Confining the equilibrium size of ¹Πu in two electrons on four charges 2/3 (line)

Two electrons move in the continuum around fixed point charges: X(1), X(2), X(3) and X(4) lie on a line in that order, with spacing R. In atomic units Ĥ = h₁ + h₂ + 1/r₁₂ + C/R, with h = −∇²/2 − (2/3)/r_X(1) − (2/3)/r_X(2) − (2/3)/r_X(3) − (2/3)/r_X(4). Here C/R is the centres' exact repulsion, so C is 3·(4/9)/1 + 2·(4/9)/2 + (4/9)/3 ≈ 1.926. The point group is D∞h, of whose rotations about the z axis only multiples of 45° are used to sort the states. E(R) is the lowest level in ¹Πu (transforming like x) or ¹Φu. Where is its minimum, with the shape held fixed?

Bounds are rounded outwards (lower ones down, upper ones up), C is rounded down in the bound for small R, and each chord's constant term comes from its rounded slope. Gaps and the percentage come from the printed numbers, and the gaps are rounded up.

At each size, h is replaced by certified lower bounds on its levels, and 1/r₁₂ by the smaller (Q r₁₂ Q)⁻¹ on a set Q of orbital pairs. That is Bazley's lower bound on E, and it also gives a ρ below the next level. A normalized ψ of K correlated Gaussians gives the upper bound λ, with residual r = (Ĥ − λ)ψ. For a shift c that makes Ĥ + c positive, (Ĥ − E)(Ĥ − ρ)/(Ĥ + c) ≥ 0. This weighted form of Temple's inequality puts E within the gap μ(ρ + c)/(ρ − λ) of λ, for a certified μ ≥ ⟨r|(Ĥ + c)⁻¹|r⟩, rounded up far enough to cover the rounding of λ. An uncertified scan with a small basis locates the well and guides the choice of sizes. At R = 3.27, where ρ = −0.372 and c = 1.802:

K | λ | weighted gap
8 | −0.3745 | 0.00744·1.43/0.0025 ≤ 4.2557
16 | −0.3776 | 0.00214·1.43/0.0056 ≤ 0.5465
32 | −0.3785 | 0.000424·1.43/0.0065 ≤ 0.0933
64 | −0.3787 | 7.26×10⁻⁵·1.43/0.0067 ≤ 0.0155
128 | −0.37872 | 1.37×10⁻⁵·1.43/0.00672 ≤ 0.00292
256 | −0.378730 | 4.12×10⁻⁶·1.43/0.006730 ≤ 0.000876

The well's lowest upper bound is U = −0.378730, at R = 3.27. Other sizes, each with its own c, can do with fewer Gaussians where they lie well above that:

R | Bazley | ρ | K | λ | weighted gap | best lower bound L | seconds
1.3 | −0.1769 | −0.067 | 8 | −0.166 | 0.00687·2.572/0.099 ≤ 0.179 | −0.1769 | 12
2.4 | −0.3674 | −0.318 | 128 | −0.363847 | 9.61×10⁻⁶·1.61/0.045847 ≤ 0.000338 | −0.364185 | 48
2.95 | −0.3800 | −0.354 | 256 | −0.377307 | 3.04×10⁻⁶·1.484/0.023307 ≤ 0.000194 | −0.377501 | 140
3.27 | −0.3813 | −0.372 | 256 | −0.378730 | 4.12×10⁻⁶·1.43/0.006730 ≤ 0.000876 | −0.379606 | 130
3.65 | −0.3795 | −0.360 | 256 | −0.377447 | 2.74×10⁻⁶·1.423/0.017447 ≤ 0.000224 | −0.377671 | 130
4.4 | −0.3945 | −0.396 | 32 | −0.370 | no bound | −0.3945 | 13

Scaling lengths by R turns R²Ĥ into a kinetic energy plus R times a fixed potential, so R²E is concave and lies above its chords. Between sizes a and b, R²(E − U) is therefore at least its own chord less |U|(R − a)(b − R). Give each size with L > U the reach w = R√((L − U)/|U|), rounded down. By Cauchy–Schwarz, E stays above U between two sizes whose reaches add up to more than the step between them:

R | L − U | w | w + next w, against the step
1.3 | 0.201830 | 0.949 | 1.419 > 1.1
2.4 | 0.014545 | 0.47 | 0.638 > 0.55
2.95 | 0.001229 | 0.168 | —
3.27 | −0.000876 | no reach | —
3.65 | 0.001059 | 0.193 | —
4.4 | −0.015770 | no reach | —

For small R, uniting the centres and dropping the electrons' repulsion (1s², charge 8/3) gives E ≥ −64/9 + 1.9259/R, which is at least 2.51 up to R = 0.2. Its reach there is 0.552, and 1.501 > 1.1 joins it to R = 1.3. Over R ≤ 3.65, then, E is lowest between R = 2.95 and 3.65 (±11%), which proves a local minimum. The chords there, rounded down to R²E ≥ 3.849065 − 2.418396R and 4.308952 − 2.559034R, keep E above −0.37988 and −0.37995, so that minimum is in [−0.37995, −0.378730]. Reaching R = 3.65 from there costs at least 0.001059. The minimum is at least 0.06449 above separated centres with one 1s electron on a charge 2/3 and one 1s electron on another charge 2/3 (−2/9 − 2/9 = −4/9). Bazley's bounds alone do not exceed U on both sides, at these sizes.